Borromean windows of AABB and its parts, in Morse wells

Particles move in the three-dimensional continuum at zero total momentum, with H = Σkᵢpᵢ² + gΣxᵢⱼ v(rᵢⱼ), p = −i∇ and v(r) = 3 exp(−2r) − exp(−r). Here k = ħ²/2m is 1/10 for A and 1 for B, and x is 0.091 for AA, 1 for AB and 0.91 for BB. Like particles are bosons. For AAB, ABB and AABB, numbered as written, bound the critical g above which H has negative spectrum. Which can be bound while none of their parts is?

Bounds are rounded outwards (lower ones down, upper ones up), which can only narrow a proved window. The table's ratios come from the printed bounds, and are also rounded outwards.

Counting nodes at zero energy shows that p² + gv first binds at g₀ ∈ [3.1332, 3.1333]. So a pair binds at g₀(kᵢ + kⱼ)/x, which is in [6.886, 6.887] for AA, [3.446, 3.447] for AB and [6.886, 6.887] for BB.
If the kinetic energy T is at least Σaᵢⱼpᵢⱼ², with each pᵢⱼ conjugate to rᵢⱼ, then H ≥ 0 for g ≤ g₀ min(a/x). The naive shares (kᵢ + kⱼ)/(number of bodies − 1) drop each pair's overall motion, and Hall and Post's (kᵢ + kⱼ)(mᵢ + mⱼ)/Σm do not. Better still, take a simplex with squared edges Dᵢⱼ, put (Dⱼₗ − Dᵢₗ)/2Dᵢⱼ of each spectator's pₗ into pᵢⱼ, match T whenever pᵢ = −pⱼ and the rest vanish, and tune D until a is nearly proportional to x. Shares and their equations are exact rationals, used unrounded, and decimals of a/x are rounded down. In the other direction, a trial state has negative energy above g = ⟨T⟩/⟨−Σxv⟩.

AAB. For AA and AB, the naive a/x = (1.098, 11/20) gives 1.723, and Hall and Post's (2.093, 0.5761) gives 1.805. Edges D₁₂ = 23 and D₁₃ = 38 give p₁₂ = (p₁ − p₂)/2 and p₁₃ = (p₁ − p₃)/2 + (15/76)p₂. Matching needs
a₁₂ + 0.1832 a₁₃ ≈ 0.2
(1/4) a₁₂ + 1.4863 a₁₃ ≈ 1.1
so T ≈ 0.06649 p₁₂² + 0.7289 (p₁₃² + p₂₃²). Now a/x ≥ (0.7306, 0.7288), and nothing binds up to 2.283.

ABB. For AB and BB, the naive a/x = (11/20, 1.098) gives 1.723, and Hall and Post's (1.008, 0.3663) gives only 1.147. Edges D₁₂ = 29 and D₂₃ = 48 give p₁₂ = (p₁ − p₂)/2 + (19/58)p₃ and p₂₃ = (p₂ − p₃)/2. Matching needs
1.0297 a₁₂ + (1/4) a₂₃ ≈ 1.1
1.3698 a₁₂ + a₂₃ ≈ 2
so T ≈ 0.8730 (p₁₂² + p₁₃²) + 0.8042 p₂₃². Now a/x ≥ (0.8730, 0.8836), and nothing binds up to 2.735.

AABB. For AA, AB and BB, the naive a/x = (0.7326, 11/30, 0.7326) gives 1.148, and Hall and Post's (1.998, 11/20, 0.1998) gives only 0.626. Edges D₁₂ = 59, D₁₃ = 119 and D₃₄ = 187 give p₁₂ = (p₁ − p₂)/2, p₁₃ = (p₁ − p₃)/2 + (30/119)p₂ + (2/7)p₄ and p₃₄ = (p₃ − p₄)/2. Matching needs
a₁₂ + 0.2458 a₁₃ ≈ 0.2
(1/4) a₁₂ + 1.6127 a₁₃ + (1/4) a₃₄ ≈ 1.1
(121/49) a₁₃ + a₃₄ = 2
so T ≈ 0.05523 p₁₂² + 0.5889 (p₁₃² + p₁₄² + p₂₃² + p₂₄²) + 0.5457 p₃₄². Now a/x ≥ (0.6069, 0.5889, 0.5996), and nothing binds up to 1.845.

Sums of correlated Gaussians (their number and time in brackets) give upper bounds. The last column is the critical g relative to the g at which one of the cluster's pairs first binds, so it is at most 1.
cluster | critical g ≥ | ≤, small basis | ≤, large basis | ratio
AAB | 2.283 | 2.755 (8, 0.2 s) | 2.736 (32, 2.0 s) | [0.662, 0.794]
ABB | 2.735 | 3.269 (8, 0.1 s) | 3.217 (32, 1.6 s) | [0.793, 0.934]
AABB | 1.845 | 2.349 (10, 0.6 s) | 2.333 (48, 18 s) | [0.535, 0.678]
AAB is bound with no bound part for 2.736 < g ≤ 3.446. ABB is bound with no bound part for 3.217 < g ≤ 3.446. AABB has negative spectrum before any pair does, but AAB is only excluded up to 2.283, so which of them binds first is undecided.